The critical coupling of a finite-range well in three dimensions

(a) A particle in three dimensions has H = p² − λv, with ħ = 1, v = 1/r for r < 1 and v = 0 beyond. Enclose the coupling λ₁ above which it has a negative level.
(b) Enclose the coupling λ₁ above which it has a negative level with angular momentum ℓ = 1. The rest is as in (a).

Bounds are rounded outwards (lower ones down, upper ones up), and β is rounded up. Gaps and percentages come from the rounded numbers as printed.

(a) The lowest state f is radial. Here ∇²f = f″ + 2f′/r, with weight r². At zero energy f ∝ 1/r outside, so f′(1) = −f(1). Let G invert f ↦ −∇²f; here Grⁿ = (n + 3 − rⁿ⁺²)/((n + 2)(n + 3)). Then 1/λ₁ is the top eigenvalue of the positive Birman–Schwinger operator K = Gv. The trace of K is (Gv)(0) = 1, so λ₁ ≥ 1.

For f > 0 and g = Kf, −∇²g = vf, so Barta's inequality and the Rayleigh quotient of g give inf f/g ≤ λ₁ ≤ ∫vfg/∫vg². Integrals use ∫rⁿ = 1/(n + 3) with the weight.

With f = 3 − r², vf = 3/r − r and g = (1/12)h, where h = 32 − 18r + r³.
  (32 − 18r + r³)(f/g − 9/8) = 81r/4 − 12r² − 9r³/8 = r(1 − r)(105/8 + 9r/8) + 57r/8 ≥ 0
  ∫vfh = 48 − 18 − 8 + 21/5 − 1/7 = 912/35
  ∫vh² = 512 − 384 + 81 + 64/5 − 6 + 1/8 = 8637/40
So λ₁ ≥ 9/8 = 1.125 and λ₁ ≤ 12·(912/35)/(8637/40) = 29184/20153 < 1.448122.

With f = 32 − 18r + r³, vf = 32/r − 18 + r² and g = (1/20)h, where h = 465 − 320r + 60r² − r⁴.
  (465 − 320r + 60r² − r⁴)(f/g − 11/8) = 5/8 + 80r − 165r²/2 + 20r³ + 11r⁴/8 = r(1 − r)[(1 − r)(91/4 + 11r/8) + 307/8] + 151r/8 + 5/8 ≥ 0
  ∫vfh = 7440 − 18610/3 + 1920 − 123 − 176/3 + 78/7 − 1/9 = 188120/63
  ∫vh² = 216225/2 − 99200 + 39550 − 7680 + 445 + 640/7 − 15 + 1/10 = 1445641/35
So λ₁ ≥ 11/8 = 1.375 and λ₁ ≤ 20·(188120/63)/(1445641/35) < 1.445880.

By the trace, K's other eigenvalues are at most 1 − 13010769/18812000 ≤ 0.31 = β. This f has ∫vf² = 512 − 384 + 81 + 64/5 − 6 + 1/8 = 8637/40, and Temple's inequality for K gives λ₁ ≥ (∫vfg − β∫vf²)/(∫vg² − β∫vfg) = (9406/63 − 0.31·(8637/40))/(1445641/14000 − 0.31·(9406/63)) > 1.445591.

So 1.445591 ≤ λ₁ ≤ 1.445880, a gap of 0.020% of λ₁ itself. Numerically (uncertified) λ₁ ≈ 1.4457965. On the same scale the lower bounds 1.000000, 1.125000, 1.375000 and 1.445591 miss it by 31%, 22%, 4.9% and 0.014%, and the upper bounds 1.448122 and 1.445880 by 0.16% and 0.0058%.

(b) Writing ψ = rYf(r), with Y a spherical harmonic, makes f a radial function in 5 dimensions, with ∇²f = f″ + 4f′/r and weight r⁴. At zero energy f ∝ 1/r³ outside, so f′(1) = −3f(1). Let G invert f ↦ −∇²f; here Grⁿ = ((n + 5)/3 − rⁿ⁺²)/((n + 2)(n + 5)). The trace of K is (Gv)(0) = 1/3, so λ₁ ≥ 3.

Integrals use ∫rⁿ = 1/(n + 5) with the weight.

With f = 5 − 3r², vf = 5/r − 3r and g = (1/12)h, where h = 16 − 15r + 2r³.
  (16 − 15r + 2r³)(f/g − 15/4) = 225r/4 − 36r² − 15r³/2 = r(1 − r)(87/2 + 15r/2) + 51r/4 ≥ 0
  ∫vfh = 20 − 15 − 8 + 55/7 − 2/3 = 88/21
  ∫vh² = 64 − 96 + 75/2 + 64/7 − 15/2 + 2/5 = 264/35
So λ₁ ≥ 15/4 = 3.75 and λ₁ ≤ 12·(88/21)/(264/35) = 20/3 < 6.667.

With f = 16 − 15r + 2r³, vf = 16/r − 15 + 2r² and g = (1/14)h, where h = 42 − 56r + 21r² − r⁴.
  (42 − 56r + 21r² − r⁴)(f/g − 16/3) = 266r/3 − 112r² + 28r³ + 16r⁴/3 = r(1 − r)[(1 − r)(116/3 + 16r/3) + 40] + 10r ≥ 0
  ∫vfh = 168 − 1526/5 + 196 − 33 − 16 + 19/3 − 2/11 = 2632/165
  ∫vh² = 441 − 4704/5 + 2450/3 − 336 + 357/8 + 112/9 − 21/5 + 1/12 = 2435/72
So λ₁ ≥ 16/3 > 5.333 and λ₁ ≤ 14·(2632/165)/(2435/72) < 6.604.

With f = 42 − 56r + 21r² − r⁴, vf = 42/r − 56 + 21r − r³ and g = (1/120)h, where h = 832 − 1260r + 672r² − 140r³ + 3r⁵.
  (832 − 1260r + 672r² − 140r³ + 3r⁵)(f/g − 121/20) = 32/5 + 903r − 7728r²/5 + 847r³ − 120r⁴ − 363r⁵/20 = r(1 − r)[(1 − r)[(1 − r)(3489/20 + 363r/20) + 3781/10] + 1421/5] + 265r/4 + 32/5 ≥ 0
  ∫vfh = 8736 − 99512/5 + 19376 − 9996 + 2640 − 518/3 − 84 + 203/11 − 3/13 = 1319512/2145
  ∫vh² = 173056 − 419328 + 450968 − 275200 + 100548 − 20352 + 1204 + 4032/11 − 70 + 9/14 = 1723751/154
So λ₁ ≥ 121/20 = 6.05 and λ₁ ≤ 120·(1319512/2145)/(1723751/154) < 6.595.

So 6.050 ≤ λ₁ ≤ 6.595, a gap of 8.3% of λ₁ itself. Numerically (uncertified) λ₁ ≈ 6.5937. On the same scale the lower bounds 3.000, 3.750, 5.333 and 6.050 miss it by 55%, 43%, 19% and 8.2%, and the upper bounds 6.667, 6.604 and 6.595 by 1.1%, 0.16% and 0.020%.